Certifying the spin gap of the cation of borepin in the Pariser–Parr–Pople model

The neutral parent is C₆H₇B, with the SMILES B1C=CC=CC=C1. Its seven heavy atoms, numbered in that order, have one π orbital each, and the seven bonds are 1–2–…–7 and 1–7. The Hamiltonian is H = −t Σ hᵢⱼ + Σ εᵢnᵢ + U Σ nᵢ↑nᵢ↓ + Σ Vᵢⱼ(nᵢ − zᵢ)(nⱼ − zⱼ), where hᵢⱼ = Σσ (c†ᵢσ cⱼσ + h.c.) hops along a bond. Here t = 2.4 eV and U = 11.13 eV. The site energy εᵢ is 9 eV on boron 1, and 0 elsewhere. The core charge zᵢ is 0 on atom 1, and 1 elsewhere. The geometry is idealized as flat, with bonds of 1.4 Å and regular rings. The last sum has each pair of atoms once. At r Å apart, Vᵢⱼ is the Mataga–Nishimoto form U/(1 + Ur/14.4) rounded to 0.01 eV, which at the shortest distances gives 5.35 eV at 1.40 Å, 3.77 eV at 2.523 Å and 3.24 eV at 3.15 Å.

For five π electrons in this finite lattice model, E(S) is the lowest energy with total spin S. Which spin lies lowest, and by how much?

Bounds are rounded outwards (lower ones down, upper ones up). Gaps and percentages come from the rounded numbers.

The Hückel levels are −4.4369, −2.9928, −1.6766, 1.0681, 2.5145, 4.3247 and 10.1990 eV, so five free electrons leave an open shell, with one in the orbital at −1.6766 eV. Atom by atom, the frontier orbital is (0.23, 0.52, 0.13, −0.43, −0.43, 0.13, 0.52) at −1.6766 eV.

S | multiplets | free electrons | E(S) ≤ (numerical eigenvector)
1/2 | 490 | −16.54 | −13.241
3/2 | 224 | −12.48 | −10.394
5/2 | 21 | −5.52 | −6.629

The trial states suggest Δ = E(3/2) − E(1/2) ≈ 2.847 eV, but a positive lower bound on Δ needs a lower bound on E(3/2) above −13.241 eV. We minimize ⟨H⟩ over moments for which ⟨A†B⟩ is a positive semidefinite matrix, and verify the dual solution in interval arithmetic. The sector enters as ⟨A†Z⟩ = 0 for Z = Σnᵢ − 5 and the total Sᶻ − S and S⁺, which annihilate a multiplet's top state. Operators that lead to an impossible sector are set to annihilate the state. Moments are averaged over the symmetry (2↔7, 3↔6, 4↔5). Rung 0 draws A and B from 1, cᵢσ, nᵢ, nᵢ↑nᵢ↓, cᵢ↑cᵢ↓ and the spins Sᵢ, and each later rung adds a family, all together with adjoints, spin-rotated images and i ↔ j.

rung | added | moments | seconds | E(1/2) ≥ | E(3/2) ≥ | Δ ≥ | Δ ≤
0 | – | 159 and 159 | 0.2 | −18.280 | −14.115 | −0.874 | 7.886
1 | nᵢ↓cᵢ↑ on the 7 atoms | 225 and 225 | 0.2 | −15.584 | −12.649 | 0.592 | 5.190
2 | c†c and cc on all 21 pairs (the D, Q and G conditions) | 1089 and 1089 | 13 | −13.434 | −10.426 | 2.815 | 3.040
3 | Sᶻᵢcⱼ↑ + S⁻ᵢcⱼ↓ on the 7 bonds | 1241 and 1241 | 16 | −13.431 | −10.426 | 2.815 | 3.037
4 | nᵢcⱼ↑ on the 7 bonds | 1526 and 1526 | 18 | −13.419 | −10.426 | 2.815 | 3.025
5 | c†ⱼ↓cᵢ↑cᵢ↓ on the 7 bonds | 1916 and 1916 | 24 | −13.382 | −10.424 | 2.817 | 2.988
6 | Sᶻᵢcₖ↑ + S⁻ᵢcₖ↓ on the 7 pairs i, k two bonds apart | 2425 and 2425 | 39 | −13.366 | −10.421 | 2.820 | 2.972

Rung 1 is the first to prove Δ > 0, and the last bracket is 5.3% as wide as the expected gap. For the other spins, a certified diagonalization gives E(5/2) ≥ −6.630 eV. So the ground state is a doublet, and these bounds put every other spin at least 2.820 eV higher. Here the sectors are small enough for verified Cholesky factorizations of H − E. With the numerical eigenvectors they give −13.2417 ≤ E(1/2) ≤ −13.2416 eV and −10.3941 ≤ E(3/2) ≤ −10.3940 eV, so 2.8475 ≤ Δ ≤ 2.8477 eV. The differences of each rung's two lower bounds, 2.935, 3.008, 3.005, 2.993, 2.958 and 2.945 eV from rung 1 on, are only estimates. At rung 5, a rotation-invariant mixture with only ⟨S²⟩ ≥ 15/4 has 862 moments and gives E(3/2) ≥ −11.248 eV, a loss of 0.824 eV. Keeping Sᶻ = 3/2 but dropping the condition on S⁺ gives −10.425 eV, a loss of 0.001 eV.

Some uncertified moments at rung 6, beside the symmetry-averaged trial states', are:

moment | S = 1/2, optimum | S = 1/2, trial | S = 3/2, optimum | S = 3/2, trial
⟨Sᶻ₁⟩ | 0.102 | 0.108 | 0.091 | 0.089
⟨Sᶻ₂⟩ | 0.148 | 0.150 | 0.367 | 0.371
⟨Sᶻ₃⟩ | −0.038 | −0.047 | 0.168 | 0.165
⟨Sᶻ₄⟩ | 0.089 | 0.093 | 0.169 | 0.169
⟨h₁₂⟩ | 0.640 | 0.624 | 0.574 | 0.571
⟨h₂₃⟩ | 1.203 | 1.230 | 0.601 | 0.597
⟨h₃₄⟩ | 1.177 | 1.196 | 1.124 | 1.136
⟨h₄₅⟩ | 1.002 | 0.995 | 0.861 | 0.863
electrons per orbital at −4.4369 | 1.903 | 1.913 | 1.876 | 1.883
electrons per orbital at −2.9928 | 1.837 | 1.883 | 1.008 | 1.007
electrons per orbital at −1.6766 | 0.968 | 0.939 | 0.972 | 0.972
electrons per orbital at 1.0681 | 0.089 | 0.075 | 0.949 | 0.962
electrons per orbital at 2.5145 | 0.096 | 0.087 | 0.101 | 0.089